Boundary terms in a cluster bound for the t–J model on a two-dimensional net with triangles, 12-rings and five sites per cell at n = 2/5

Spin-½ electrons move on an infinite two-dimensional lattice with sites A, B, C, D and E in each cell, and the operators c are projected so that no site is doubly occupied. Each cell's bonds, with the far end's cell offset in brackets, are of three types:
  α: A–B, D–E
  β: A–C, B–C, C–D, C–E
  γ: D–E(1,0), B–A(1,1)
Coordination numbers are 3 for A, B, D and E, and 4 for C.

  H = Σ_bonds [−t T_ij + J(S_i·S_j − (1/4) n_i n_j)],

with T_ij = Σ_σ (c†_iσ c_jσ + h.c.), n_i = n_i↑ + n_i↓ and S_i the spin at i. Here t = −1 and J = 0.4. There are n = 2/5 electrons per site, or 2 per cell, and e is the ground-state energy per site.

Take the cluster A00 B00 C00 D00 E00 E10 A11, with sites numbered 1 to 7 in that order. Sites are named by position, so B10 is site B of cell (1,0). Which equalities between the means of equivalent operators raise its lower bound on e most, once the weights of H's own terms are optimized?

Bounds are rounded outwards (lower ones down, upper ones up). Gaps and percentages come from the printed numbers.

Averaging a ground state over the lattice's symmetries keeps its energy and gives equivalent terms equal means. The equivalent sites are A ~ B ~ D ~ E. So if a cluster operator h has the same total coefficient, for each type of term, as one cell of H − μ Σ n_i, then 5e − 2μ = ⟨h⟩, which is at least the lowest level λ of h over all sectors of particle number and Sᶻ. Each bound has its own best μ, and a cluster's means refer to a mixture of the lowest states of h with the right density. The cluster has the bonds α 12 45, β 13 23 34 35, γ 27 46. Equal weights give
  h = (T_12 + T_13 + T_23 + T_27 + T_34 + T_35 + T_45 + T_46) + 0.4(S_1·S_2 + S_1·S_3 + S_2·S_3 + S_2·S_7 + S_3·S_4 + S_3·S_5 + S_4·S_5 + S_4·S_6) − 0.1(n_1 n_2 + n_1 n_3 + n_2 n_3 + n_2 n_7 + n_3 n_4 + n_3 n_5 + n_4 n_5 + n_4 n_6) − μ[(2/3)(n_1 + n_2 + n_4 + n_5 + n_6 + n_7) + n_3],
and e ≥ −0.8256 at μ ≈ −1.71. The largest sector has 210 states. Some of the means that should agree are (uncertified)
  T_13 −0.443, T_23 −0.381;
  S_1·S_3 0.030, S_2·S_3 0.050;
  n_1 n_3 0.118, n_2 n_3 0.198;
  n_1 0.387, n_2 0.543, n_6 0.246.
The optimized weights, at μ = −1.43, round to
  h = 2(T_12 + T_45)/2 + 1.55(T_13 + T_35)/2 + 2.45(T_23 + T_34)/2 + 2(T_27 + T_46)/2 + 0.8(S_1·S_2 + S_4·S_5)/2 + 0.74(S_1·S_3 + S_3·S_5)/2 + 0.86(S_2·S_3 + S_3·S_4)/2 + 0.8(S_2·S_7 + S_4·S_6)/2 − 0.2(n_1 n_2 + n_4 n_5)/2 − 0.18(n_1 n_3 + n_3 n_5)/2 − 0.22(n_2 n_3 + n_3 n_4)/2 − 0.2(n_2 n_7 + n_4 n_6)/2 + 1.58(n_1 + n_5)/2 + 3.17(n_2 + n_4)/2 + 0.97(n_6 + n_7)/2 + 1.43 n_3.
With 0, 1, 2, … electrons the lowest levels are about 0.00, −0.69, −1.087, −1.092, −0.53, 0.15, 2.20, 5.31. The proved minimum gives e ≥ [−1.0924 − 1.43 × 2]/5 ≥ −0.7905. A separate certificate, not shown, has less rounded coefficients, and its own minimum over all particle numbers gives −0.7903.

Upper bounds come from trial states. Uncorrelated sites, filled at random, have energy −0.0256. A Fermi sea with one fixed spin direction on each site (a net spin of 0.20 per site) gives e ≤ −0.7039. Separate strips holding 15/16 of the bonds, in matrix-product states of bond dimension 50, give e ≤ −0.6660. A gap is the distance from a lower bound to −0.7039, relative to the energy −0.0256 + 0.7039 = 0.6783 gained over the uncorrelated sites.

If operators F and G are equivalent in the lattice, a multiple of F − G may be added to h, and the best one forces ⟨F⟩ = ⟨G⟩. Below, operators are averaged over the permutations generated by (1 5)(2 4)(6 7). We write S_ij = ½ c†_i σ c_j + h.c. (σ being the Pauli matrices). For the five types of operator whose means disagree most, among simple ones on up to three orbitals, imposing just the most violated relation gives
  T_15 − T_24, with mean 0.193: e ≥ −0.7861;
  T_26 − T_16, with mean 0.131: e ≥ −0.7881;
  n_6 T_15 − n_6 T_25, with mean 0.087: e ≥ −0.7879;
  n_3 T_15 − n_3 T_24, with mean 0.087: e ≥ −0.7871;
  n_1 T_47 − n_1 T_57, with mean 0.086: e ≥ −0.7871.
Each step below makes such trials and keeps the best, reoptimizing all coefficients. An arrow is a translation, and ~ another symmetry.
step | F | G | their sites | ⟨F⟩, ⟨G⟩ before | both after | lower bound | its rise as a share of the starting gap
1 | T_15 | T_24 | A00 E00 ~ B00 D00 | 0.302, 0.109 | 0.168 | −0.7861 | 4.9%
2 | T_26 | T_16 | B00 E10 ~ A00 E10 | −0.040, −0.143 | −0.088 | −0.7836 | 2.9%
3 | S_6·S_23 | S_6·S_13 | E10 B00 C00 ~ E10 A00 C00 | −0.018, −0.043 | −0.025 | −0.7824 | 1.4%
4 | S_6·S_14 | S_6·S_24 | E10 A00 D00 ~ E10 B00 D00 | 0.009, −0.003 | 0.001 | −0.7813 | 1.3%
5 | n_2 T_36 | n_1 T_36 | B00 C00 E10 ~ A00 C00 E10 | 0.070, 0.056 | 0.063 | −0.7811 | 0.2%
6 | n_2 T_16 | n_1 T_26 | B00 A00 E10 ~ A00 B00 E10 | −0.043, −0.057 | −0.049 | −0.7806 | 0.6%
7 | n_1 T_46 | n_2 T_46 | A00 D00 E10 ~ B00 D00 E10 | −0.273, −0.287 | −0.280 | −0.7799 | 0.8%
8 | n_3 T_24 | n_3 T_14 | C00 B00 D00 ~ C00 A00 D00 | 0.010, −0.009 | −0.00002 | −0.7798 | 0.1%
9 | n_1 T_25 | n_1 T_24 | A00 B00 E00 ~ A00 B00 D00 | 0.105, 0.093 | 0.097 | −0.7796 | 0.2%
10 | n_6 T_15 | n_6 T_25 | E10 A00 E00 ~ E10 B00 E00 | 0.093, 0.076 | 0.084 | −0.7793 | 0.3%
11 | T_14 | T_24 | A00 D00 ~ B00 D00 | 0.180, 0.155 | 0.172 | −0.7790 | 0.3%
12 | n_2 n_4 | n_1 n_5 | B00 D00 ~ A00 E00 | 0.140, 0.130 | 0.136 | −0.7788 | 0.2%

At step 4 the largest mismatch, 0.018 between n_2 T_57 and n_2 T_47, would have gained 0.0003, against 0.0011 for the one kept.

Optimizing the weights of H's terms imposes 5 relations and gives −0.7903. Whole families add to that:
family | more relations | lower bound | share of that gap closed
+ n_k T_ij | 20 | −0.7792 | 13%
+ S_k·S_ij | 20 | −0.7815 | 10%
+ T_ij | 3 | −0.7836 | 7.8%
+ n_k n_i n_j | 6 | −0.7881 | 2.5%
+ n_k S_i·S_j | 20 | −0.7881 | 2.5%
+ n_i n_j | 3 | −0.7885 | 2.1%
+ S_i·S_j | 3 | −0.7899 | 0.5%
+ the families on up to two orbitals together | 9 | −0.7824 | 9.1%
+ the families on up to three orbitals together | 75 | −0.7782 | 14%
The single families' largest mismatches at the optimized weights are n_6 T_15 0.152 against n_6 T_25 0.065; S_6·S_15 0.038 against S_6·S_25 0.016; T_15 0.302 against T_24 0.109; n_1 n_4 n_7 0.032 against n_1 n_5 n_6 0.018; n_1 S_4·S_7 0.008 against n_1 S_5·S_7 0.005; n_2 n_4 0.148 against n_1 n_5 0.128; S_2·S_4 0.037 against S_1·S_5 0.032.
The last row took 1 s from a warm start, and the twelve chosen relations reach 95% of its gain over their starting point.

The gap 0.0743 of the best bound splits among the terms of H by the difference of their uncertified means:
term | coefficient per site | mean in the bound | in the best trial state | part of the gap
T_ij on α bonds | 0.4 | −0.397 | −0.315 | 0.033
T_ij on β bonds | 0.8 | −0.419 | −0.414 | 0.004
T_ij on γ bonds | 0.4 | −0.711 | −0.618 | 0.037
S_i·S_j on γ bonds | 0.16 | 0.004 | 0.012 | 0.001
n_i n_j on γ bonds | −0.04 | 0.016 | 0.048 | −0.001
Four smaller terms, not listed, make up −0.0000004.

Result: −0.7782 ≤ e ≤ −0.7039, a gap of 11%. The lower bound comes from adding the families on up to three orbitals together, by a separate certificate that is not shown.